Zero-point isotope shift between ¹¹²Cd¹⁹F and ¹¹⁴Cd¹⁹F

The ²Σ⁺ state of ¹¹²Cd¹⁹F, not rotating and with electron spin ignored, is modelled in cm⁻¹ on the whole line by

H = −2.999715 d²/dx² + V, V = 23370y² − 600y³ + 2600y⁴ − 500y⁵, y = 1 − e⁻ˣ < 1.

Here x = 1.7(r − 1.982) for a bond length r in Å, and the reduced mass 16.24106 u gives the kinetic coefficient K = 2.999715. V was fitted to CCSD(T)/def2-TZVPP energies from 1.79 to 2.41 Å (rms error 4 cm⁻¹ about its unrounded minimum) and made to keep a single well outside that range; the rounded numbers define H.

For ¹¹⁴Cd¹⁹F (reduced mass 16.28257 u) V is the same and K = 2.992067. With E(K) the lowest eigenvalue, bound Δ = E(2.999715) − E(2.992067), and the rms spread of r in ¹¹²Cd¹⁹F. All claims are about this model, not about experiment.

Bounds, including derived ones and any figure marked "at least", are rounded outwards (lower ones down, upper ones up). Percentages of Δ come from the printed bounds, and ⟨V⟩ is the printed upper bound less the kinetic energy.

Sturm's theorem gives V ≥ 23359(y − 6.3×10⁻⁵)² − 0.07, a Morse curve, so at each K used below

E(K) ≥ 0.999937√(23359K) − K/4 − 0.07.

This is 263.871 for ¹¹²Cd¹⁹F and 263.535 for ¹¹⁴Cd¹⁹F. The state exp(−px − be⁻ˣ) has kinetic energy Kp/2. For ¹¹²Cd¹⁹F, p = 87.88 and b = 88.4 give 131.80748 and ⟨V⟩ ≈ 132.44182, so E ≤ 264.24930, with energy variance 0.8269. For ¹¹⁴Cd¹⁹F, p = 88.08 and b = 88.6 give 131.77063 and ⟨V⟩ ≈ 132.14228, so E ≤ 263.91291, with energy variance 0.7906. From V ≥ 23400y² − 3, the next levels are at least 785 and 784. Temple's inequality subtracts 0.8269/520.75 and 0.7906/520.09, leaving the lower bounds 264.24771 and 263.91138.

Subtracting gives −0.05 ≤ Δ ≤ 0.72 with the Morse bound, which does not even fix the sign. But H is linear in K, so E(K) is concave, and the slope Δ/0.007648 lies between those of chords reaching a distance h further out on either side, to fictitious masses. Errors in E are then multiplied by 0.007648/h, while curvature costs more as h grows. With h = 0.4, the Morse formula gives E(3.399715) ≥ 280.867 and E(2.592067) ≥ 245.331, so

(280.867 − 264.2493)/0.4 ≤ Δ/0.007648 ≤ (263.91291 − 245.331)/0.4, or 0.317 ≤ Δ ≤ 0.356.

The table repeats this with three grades of bound on E, each also calculated at the fictitious masses. The last multiplies the trial state by a sextic in y (7 ms per mass), which gives [264.2488630, 264.2488631] and [263.9124527, 263.9124528] for the two real ones.

Δ from | Morse | Temple | Temple, 7 functions
subtraction | [−0.05, 0.72] | [0.3348, 0.3380] | [0.3364102, 0.3364104]
h = 1 | [0.308, 0.374] | [0.311, 0.371] | [0.311, 0.371]
h = 0.4 | [0.317, 0.356] | [0.325, 0.349] | [0.325, 0.349]
h = 0.1 | [0.303, 0.368] | [0.3333, 0.3397] | [0.3334, 0.3395]
h = 0.03 | [0.23, 0.44] | [0.3349, 0.3379] | [0.3353, 0.3375]
h = 0.006 | [−0.15, 0.82] | [0.3340, 0.3389] | [0.33602, 0.33680]

With the Morse bound, chords at h = 0.4 narrow the width from 229% of Δ to 12%. With Temple's, chords at h = 0.03 narrow the width from 0.95% of Δ to 0.89%. With 7 functions, subtraction (5.9×10⁻⁵% of Δ) beats the best chords (0.23%, at h = 0.006). The table's best ends give 0.3364102 ≤ Δ ≤ 0.3364104 cm⁻¹. The harmonic rule √23370·(√2.999715 − √2.992067) = 0.337741 is too high by at least 0.0013; less the Morse term 0.007648/4 it is 0.335829, too low by at least 0.00058.

The slope dE/dK is ⟨−d²/dx²⟩. Chords to K = 2.999715 ± 0.003, with 11 functions, put it between 43.9475 and 43.9696, so Heisenberg's inequality gives Var x ≥ 1/(4·43.9696). In the other direction, the sum rule Σₙ(Eₙ − E₀)|x₀ₙ|² = 2.999715 gives Var x ≤ 2.999715/(E₁ − E₀). From V ≥ 23400y² − 3, E₂ ≥ 1302, and Lehmann's method with 10 functions proves E₁ − E₀ ≥ 524.29. Dividing by the scale 1.7 Å⁻¹, the rms spread of r in ¹¹²Cd¹⁹F lies in [4.435, 4.450] pm. A grid solution has 4.443 pm, with 0.60% of the sum rule beyond n = 1 (both uncertified). The harmonic value 4.42732 pm is too low by at least 0.0076 pm.

Gaps and ratios use the printed bounds unless stated. Intermediate decimals and uncertified values are each rounded from full precision.